A Jastrow factor for the transverse-field Ising model on a graph of eight sites and eight bonds

Each site has a spin ½ with Pauli matrices X, Y, Z, and a string is a product of these. Enclose the lowest eigenvalue E₀ of
  (a) H = 4Z₁Z₂ + 4Z₁Z₃ + 4Z₂Z₄ + 4Z₃Z₅ + 4Z₄Z₆ + 4Z₄Z₇ + 4Z₅Z₇ + 4Z₅Z₈ − X₁ − X₂ − X₃ − X₄ − X₅ − X₆ − X₇ − X₈
  (b) H = −3Z₁Z₂ − 3Z₁Z₃ − Z₂Z₄ − Z₃Z₅ − Z₄Z₆ − Z₄Z₇ − Z₅Z₇ − Z₅Z₈ − 2X₁ − X₂ − X₃ − 5X₄ − 5X₅ − X₆ − X₇ − X₈

Bounds are rounded outwards (lower ones down, upper ones up). Percentages come from the rounded numbers as printed.

(a) Call a bond broken if its ZZ term is positive, and let ψ be the product of a factor x for each broken bond. No off-diagonal element of H is positive, so the least value of Hψ/ψ is a lower bound (Barta). Flipping a spin multiplies ψ by x for each of its bonds that breaks, and by 1/x for each that heals. Divide the size of each ZZ coupling into shares for its first and second site. Then Hψ/ψ is a sum over sites of a field term, the coefficient of X times those factors, and a bond term, the shares of the broken bonds minus those of the others. Each site can be minimized separately. Take
bond | x | shares of its two sites
1–2 | 1/3 | 11/4, 5/4
1–3 | 1/3 | 11/4, 5/4
2–4 | 2/3 | 1, 3
3–5 | 2/3 | 1, 3
4–6 | 1/5 | 7/4, 9/4
4–7 | 1/2 | 11/4, 5/4
5–7 | 1/2 | 11/4, 5/4
5–8 | 1/5 | 7/4, 9/4
Each line names a site's bonds, and gives its field term plus its bond term for every pattern, in binary order with 1 for broken (00, 01, 10, 11 for two bonds):
  site 1 (1–2, 1–3), x = (1/3, 1/3), shares (11/4, 11/4): −1/9 − 11/2, −1, −1, −9 + 11/2; least −101/18
  sites 2 (1–2, 2–4) and 3 (1–3, 3–5), x = (1/3, 2/3), shares (5/4, 1): −2/9 − 9/4, −1/2 − 1/4, −2 + 1/4, −9/2 + 9/4; least −89/36
  site 4 (2–4, 4–6, 4–7), x = (2/3, 1/5, 1/2), shares (3, 7/4, 11/4): −1/15 − 15/2, −4/15 − 2, −5/3 − 4, −20/3 + 3/2, −3/20 − 3/2, −3/5 + 4, −15/4 + 2, −15 + 15/2; least −227/30
  site 5 (3–5, 5–7, 5–8), x = (2/3, 1/2, 1/5), shares (3, 11/4, 7/4): −1/15 − 15/2, −5/3 − 4, −4/15 − 2, −20/3 + 3/2, −3/20 − 3/2, −15/4 + 2, −3/5 + 4, −15 + 15/2; least −227/30
  sites 6 (4–6) and 8 (5–8), x = (1/5), shares (9/4): −1/5 − 9/4, −5 + 9/4; least −11/4
  site 7 (4–7, 5–7), x = (1/2, 1/2), shares (5/4, 5/4): −1/4 − 5/2, −1, −1, −4 + 5/2; least −11/4
So E₀ ≥ −101/18 − 89/36 − 89/36 − 227/30 − 227/30 − 11/4 − 11/4 − 11/4 = −6109/180 ≥ −33.9389.

For an upper bound, take these blocks side by side (unnormalized, with Z = 1 on ↑):
  |↑↓⟩ on sites 1 and 3, with ⟨X₁⟩ = ⟨X₃⟩ = 0, ⟨Z₁⟩ = 1, ⟨Z₃⟩ = ⟨Z₁Z₃⟩ = −1
  |↓↑↑⟩ + 6|↓↑↓⟩ on sites 2, 4 and 6, with ⟨X₂⟩ = ⟨X₄⟩ = 0, ⟨Z₂⟩ = ⟨Z₂Z₄⟩ = −1, ⟨Z₄⟩ = 1, ⟨X₆⟩ = 12/37, ⟨Z₄Z₆⟩ = −35/37
  |↑↓↑⟩ + 6|↑↓↓⟩ on sites 5, 7 and 8, with ⟨X₅⟩ = ⟨X₇⟩ = 0, ⟨Z₅⟩ = 1, ⟨Z₇⟩ = ⟨Z₅Z₇⟩ = −1, ⟨X₈⟩ = 12/37, ⟨Z₅Z₈⟩ = −35/37
A term's mean is the product of its parts' means in the blocks. This gives ⟨H⟩ = 4·(−1) + 4·(−1) + 4·(−1) + 4·(−1) + 4·(−35/37) + 4·(−1) + 4·(−1) + 4·(−35/37) − 12/37 − 12/37 = −1192/37 ≤ −32.2162.

Hence −33.9389 ≤ E₀ ≤ −32.2162, a gap of 5.3% of the trial energy's depth below the spectrum's mean (at 0). Numerically (uncertified) E₀ ≈ −32.5818, so the lower bound has 79% of the slack.

(b) Take
bond | x | shares of its two sites
1–2 | 1/2 | 2, 1
1–3 | 1/2 | 2, 1
2–4 | 7/8 | 0, 1
3–5 | 7/8 | 0, 1
4–6 | 4/5 | 3/4, 1/4
4–7 | 6/7 | 3/4, 1/4
5–7 | 6/7 | 3/4, 1/4
5–8 | 4/5 | 3/4, 1/4
The site terms are
  site 1 (1–2, 1–3), x = (1/2, 1/2), shares (2, 2): −1/2 − 4, −2, −2, −8 + 4; least −9/2
  sites 2 (1–2, 2–4) and 3 (1–3, 3–5), x = (1/2, 7/8), shares (1, 0): −7/16 − 1, −4/7 − 1, −7/4 + 1, −16/7 + 1; least −11/7
  site 4 (2–4, 4–6, 4–7), x = (7/8, 4/5, 6/7), shares (1, 3/4, 3/4): −3 − 5/2, −49/12 − 1, −75/16 − 1, −1225/192 + 1/2, −192/49 − 1/2, −16/3 + 1, −300/49 + 1, −25/3 + 5/2; least −1129/192
  site 5 (3–5, 5–7, 5–8), x = (7/8, 6/7, 4/5), shares (1, 3/4, 3/4): −3 − 5/2, −75/16 − 1, −49/12 − 1, −1225/192 + 1/2, −192/49 − 1/2, −300/49 + 1, −16/3 + 1, −25/3 + 5/2; least −1129/192
  sites 6 (4–6) and 8 (5–8), x = (4/5), shares (1/4): −4/5 − 1/4, −5/4 + 1/4; least −21/20
  site 7 (4–7, 5–7), x = (6/7, 6/7), shares (1/4, 1/4): −36/49 − 1/2, −1, −1, −49/36 + 1/2; least −121/98
So E₀ ≥ −9/2 − 11/7 − 11/7 − 1129/192 − 1129/192 − 21/20 − 121/98 − 21/20 ≥ −22.7380.

For an upper bound, take these blocks side by side:
  6|↑↑⟩ + |↑↓⟩ + |↓↑⟩ on sites 1 and 2, with ⟨X₁⟩ = ⟨X₂⟩ = 6/19, ⟨Z₁⟩ = ⟨Z₂⟩ = 18/19, ⟨Z₁Z₂⟩ = 17/19
  6|↑⟩ + |↓⟩ on site 3, with ⟨X₃⟩ = 12/37, ⟨Z₃⟩ = 35/37
  3|↑↑⟩ + 2|↑↓⟩ + 2|↓↑⟩ + 2|↓↓⟩ on sites 4 and 6, with ⟨X₄⟩ = ⟨X₆⟩ = 20/21, ⟨Z₄⟩ = ⟨Z₄Z₆⟩ = 5/21
  3|↑↑⟩ + 2|↑↓⟩ + 2|↓↑⟩ + 2|↓↓⟩ on sites 5 and 8, with ⟨X₅⟩ = ⟨X₈⟩ = 20/21, ⟨Z₅⟩ = ⟨Z₅Z₈⟩ = 5/21
  3|↑⟩ + 2|↓⟩ on site 7, with ⟨X₇⟩ = 12/13, ⟨Z₇⟩ = 5/13
This gives ⟨H⟩ = −3·(17/19) − 3·(18/19)·(35/37) − (18/19)·(5/21) − (35/37)·(5/21) − 5/21 − (5/21)·(5/13) − (5/21)·(5/13) − 5/21 − 2·(6/19) − 6/19 − 12/37 − 5·(20/21) − 5·(20/21) − 20/21 − 12/13 − 20/21 ≤ −20.1061.

Hence −22.7380 ≤ E₀ ≤ −20.1061, a gap of 13% of the trial energy's depth below the spectrum's mean (at 0). Numerically E₀ ≈ −20.4823, so the lower bound has 86% of the slack.